E⊗e Jahn–Teller model with spin–orbit splitting: bounds on ⟨σz⟩

A doublet (σz = ±1, σ₊ = σ₋† = |↑⟩⟨↓|) couples to the two circular components a and b of an untruncated vibration. In units of a's quantum,
H = a†a + b†b + 1.5σz + 0.8(aσ₊ + a†σ₋) + 0.8(b†σ₊ + bσ₋).
Enclose ⟨σz⟩ in the lowest of the states that H connects to |0,0,↓⟩ (no quanta in a, none in b).

Bounds are rounded outwards (lower ones down, upper ones up), and pivots are rounded down. Widths come from the printed numbers.

aσ₊ annihilates |0,0,↓⟩, and b†σ₊ and a†σ₋ alternately generate |0,0,↓⟩, |0,1,↑⟩, |1,1,↓⟩, |1,2,↑⟩, |2,2,↓⟩, …. In this chain d(n) = ⟨n|H|n⟩ and β(n) = ⟨n−1|H|n⟩², counting sites from 0.
|j,j,↓⟩: d(2j) = j + j − 1.5 = 2j − 1.5, β(2j) = 0.64j.
|j,j+1,↑⟩: d(2j+1) = j + (j+1) + 1.5 = 2j + 2.5, β(2j+1) = 0.64(j+1).
Thus d = −1.5, 2.5, 0.5, 4.5, 2.5, 6.5, 4.5, 8.5, … and β = 0, 0.64, 0.64, 1.28, 1.28, 1.92, 1.92, 2.56, ….

The lowest state is a trial state for H + εσz, whose lowest level therefore obeys E(ε) ≤ E(0) + ε⟨σz⟩. So E(0) is needed from above, and E(±ε) from below. The state ψ = (100, −21, 9, −2) has Σψ² = 10526 and Σdψ² = −15000 + 1102.5 + 40.5 + 18 = −13839, and the links subtract 2(2100√0.64 + 189√0.64 + 18√1.28) ≥ 3703.1, so ⟨H⟩ ≤ (−13839 − 3703.1)/10526 ≤ −1.6665. Its own value of σz, (−10000 + 441 − 81 + 4)/10526 ≈ −0.915, is no bound.

For ε = 0.05, d(2j) = 2j − 1.55 and d(2j+1) = 2j + 2.55. For any weight q > 0, a link can lower the energy by at most qψ(n)² + (β/q)ψ(n−1)², by a completed square. So H ≥ diag R, with R(n) = d(n) − q(n) − β(n+1)/q(n+1) and q(0) = 0. The weights q(2j) = 1.6j and q(2j+1) = 1.6(j+1) give
R(2j) = 2j − 1.55 − 1.6j − 0.4 = 0.4j − 1.95,
R(2j+1) = 2j + 2.55 − 1.6(j+1) − 0.4 = 0.4j + 0.55.
Beyond site 3, R(n) ≥ R(4) = −1.15 ≥ x = −1.7129, so there the pivots of H − x, eliminated inwards by p(n) = d(n) − x − β(n+1)/p(n+1), are at least q(n). From q(4) = 3.2, rounding down:
p(3): 6.2629 − 1.28/3.2 → 5.8629
p(2): 2.1629 − 1.28/5.8629 → 1.9445
p(1): 4.2629 − 0.64/1.9445 → 3.9337
p(0): 0.1629 − 0.64/3.9337 → 0.0002
All are positive, so E(0.05) ≥ −1.7129.

For ε = −0.05, d(2j) = 2j − 1.45 and d(2j+1) = 2j + 2.45. The same q gives R(2j) = 0.4j − 1.85 and R(2j+1) = 0.4j + 0.45. Beyond site 3, R(n) ≥ R(4) = −1.05 ≥ x = −1.6212, and from q(4) = 3.2:
p(3): 6.0712 − 1.28/3.2 → 5.6712
p(2): 2.1712 − 1.28/5.6712 → 1.9454
p(1): 4.0712 − 0.64/1.9454 → 3.7422
p(0): 0.1712 − 0.64/3.7422 → 0.0001
So E(−0.05) ≥ −1.6212.

Hence ⟨σz⟩ ≥ (−1.7129 + 1.6665)/0.05 = −0.928 and ⟨σz⟩ ≤ (−1.6665 + 1.6212)/0.05 = −0.906. With more digits in the energies:
last site kept | ε | lower | upper | width/range of σz
1 | ±0.1 | −1.08 | −0.75 | 0.17
1 | ±0.01 | −2.49 | 0.66 | 1.6
1 | ±0.001 | −16.7 | 14.8 | 16
3 | ±0.1 | −0.9216 | −0.9116 | 0.0050
3 | ±0.01 | −0.928 | −0.906 | 0.011
3 | ±0.001 | −1.02 | −0.81 | 0.11
7 | ±0.1 | −0.9207 | −0.9126 | 0.0041
7 | ±0.01 | −0.91721 | −0.91640 | 4.1e-4
7 | ±0.001 | −0.916848 | −0.916767 | 4.1e-5

The curvature −E″(0) ≈ 0.079 adds about 0.079|ε| to the width at small ε, while errors in the energies are divided by |ε|. From the row with last site 7 and ε = ±0.001, −0.916848 ≤ ⟨σz⟩ ≤ −0.916767.